Weighted clusters for the mixed-spin (1/2, 1) Heisenberg model on the pendant-spin fluorite net, J = (−0.2, 0.5, 1)

Spins 1/2 (A, C and D sites) and 1 (B sites) sit on the infinite fluorite net with one extra site hanging from every site. Its 3D cell has six sites (A, B1, B2, C, D1, D2), and B1(−1,0,0) is B1 shifted by (−1,0,0) cells. Each cell's eleven bonds form three symmetry classes:
class 1, J₁ = −0.2: A–B1, A–B1(−1,0,0), A–B1(0,−1,0), A–B1(0,0,1), A–B2, A–B2(1,0,0), A–B2(0,1,0), A–B2(0,0,−1) (making a connected net)
class 2, J₂ = 0.5: A–C (to the pendant sites, making dimers)
class 3, J₃ = 1: B1–D2, B2–D1 (to the pendant sites, making dimers)
H = Σ J Sᵢ·Sⱼ counts each bond once, with ħ = 1. Bound the ground-state energy per site, e.

Bounds are rounded outwards (lower ones down, upper ones up). Gaps and percentages come from the printed numbers.

Let c₁, c₂, c₃ be the means of ⟨S·S⟩ over each class. Then e = −(4/15)c₁ + (1/12)c₂ + (1/3)c₃. Adding angular momenta shows −c₁ ≥ −1/2 on a bond, c₂ ≥ −3/4 on a bond and c₃ ≥ −1 on a bond. Multiplying by 4/15, 1/12 and 1/3 and summing gives e ≥ −0.5292.

Any state bounds e from above. These repeat a unit along the given cell vectors, perhaps with commuting or disjoint gates on top, so that interval arithmetic can evaluate them on the infinite lattice.
optimized unit | repeated by | e ≤
six unentangled spins | (1,0,0) (0,1,0) (0,0,1) | −0.3208
six spins with 11 commuting gates exp(−iθSᶻSᶻ), one a bond, in local axes | (1,0,0) (0,1,0) (0,0,1) | −0.4487
one 12-site cluster | (1,0,0) (1,−1,1) (0,1,1) | −0.4597
one 12-site cluster joined by two 3-site gates | (1,0,0) (1,−1,1) (0,1,1) | −0.4600

For Anderson's cluster bound, spread one cell's total couplings, −1.6 for c₁, 0.5 for c₂ and 2 for c₃, over the matching terms in a cluster, to make an operator W. Averaged over its symmetry copies, ⟨W⟩ = 6e in the ground state, so e ≥ λ/6 for its lowest eigenvalue λ. The weights can be tuned, and other terms added with weights that cancel over equivalent places, since neither changes that average. These are six of 23 clusters tried with tuned weights, each the best trade-off of bound and simplicity in its size range, except IV, picked as a weaker contrast:
I, a class-1 bond with three of its twelve neighbours: A, B1, C, D2, B2
II, a class-1 square with three of its 20 neighbours: A, B1, A(1,0,0), B2(1,0,0), D1(1,0,0), C, C(1,0,0)
III, B1 with its five neighbours and four further sites: B1, D2, A, A(1,0,0), A(0,1,0), A(0,0,−1), C, C(1,0,0), C(0,1,0), C(0,0,−1)
IV, a class-1 bond with eight of its twelve neighbours: A, B1, C, D2, A(1,0,0), A(0,1,0), A(0,0,−1), B1(−1,0,0), B1(0,−1,0), B1(0,0,1)
V, a class-1 square with eight of its 20 neighbours: A, B1, A(1,0,0), B2(1,0,0), D2, D1(1,0,0), C, C(1,0,0), A(0,1,0), A(0,0,−1), A(1,−1,0), A(1,0,1)
VI, a class-3 bond with its four neighbours and six further sites: B1, D2, A, A(1,0,0), A(0,1,0), A(0,0,−1), B2(1,0,0), B2(0,1,0), B2(0,0,−1), C(1,0,0), C(0,1,0), C(0,0,−1)

The table has certified lower bounds on e, with the number of free weights in brackets. The gap is from a row's best bound to the best trial state's energy, relative to that energy's magnitude, 0.4600.
cluster | sites | bonds by class | equal weights | tuned weights | added pair terms | added four-site terms | gap | seconds
I | 5 | 2+1+1 | −0.4858 | −0.4817 (1) | −0.4800 (2) | −0.4800 (3) | 4.3% | <0.1
II | 7 | 4+2+1 | −0.4836 | −0.4760 (1) | −0.4741 (2) | −0.4741 (10) | 3.1% | 0.2
III | 10 | 4+4+1 | −0.4709 | none free | none free | none free | 2.4% | <0.1
IV | 10 | 7+1+1 | −0.4803 | −0.4753 (2) | −0.4680 (7) | −0.4679 (21) | 1.7% | 2
V | 12 | 8+2+2 | −0.4728 | −0.4705 (1) | −0.4680 (5) | −0.4679 (36) | 1.7% | 3
VI | 12 | 10+3+1 | −0.4877 | −0.4703 (3) | −0.4691 (7) | not run | 2.0% | 5
On IV, tuned weights close 25% of the gap from −0.4803, added pair terms 36% and added four-site terms 0.49%.

Number the sites of III from 1 to 10. Equal weights put −0.4 for c₁ on 1–3, 1–4, 1–5, 1–6; 0.125 for c₂ on 3–7, 4–8, 5–9, 6–10; 2 for c₃ on 1–2. For total Sᶻ = 1/2, 3/2, 5/2, 7/2, 9/2, W's lowest levels are −2.8248, −2.7679, −2.6872, −2.5886, −2.4755, and no other sector goes below the least of them. Interval Cholesky factorization proves W ≥ −2.8249, so e ≥ −0.4709.

The best lower bound is the table's entry for IV with added four-site terms, whose certificate isn't printed. So −0.4679 ≤ e ≤ −0.4600, which is 0.1392 to 0.1471 below the unentangled state's −0.3208. Quantum Monte Carlo on 1296 sites at temperature 1/20 gives an uncertified −0.4619 ± 0.0001, 76% of the way from the lower bound to the upper.
uncertified mean | optimum of cluster IV | best trial state | difference × coefficient in e
c₁ | 0.3785 | 0.3577 | 0.0055
c₂ | −0.4970 | −0.4443 | 0.0044
c₃ | −0.9765 | −0.9830 | −0.0022
The last column adds up to 0.0077, which differs from cluster IV's gap of 0.0079 owing to rounding.

Retuning cluster V, without added terms, at other values of J₂ gives these bounds, beside its uncertified means:
J₂ | e ≥ | c₁ | c₂ | c₃
−0.1 | −0.4374 | 0.41 | 0.25 | −0.97
0.1 | −0.4390 | 0.40 | −0.38 | −0.97
0.3 | −0.4535 | 0.39 | −0.48 | −0.98
0.7 | −0.4892 | 0.36 | −0.58 | −0.98
0.9 | −0.5088 | 0.34 | −0.60 | −0.98
1.3 | −0.5497 | 0.32 | −0.63 | −0.98
Used as a trial state at another J₂, the original ground state has energy e + ((1/6)c₂)(J₂ − 0.5), which can't be below that row's bound. Since e ≤ −0.4600, J₂ = 1.3 gives c₂ ≥ (−0.5497 + 0.4600)/(2/15) ≥ −0.673 and J₂ = 0.1 gives c₂ ≤ (−0.4390 + 0.4600)/(−1/15) ≤ −0.315.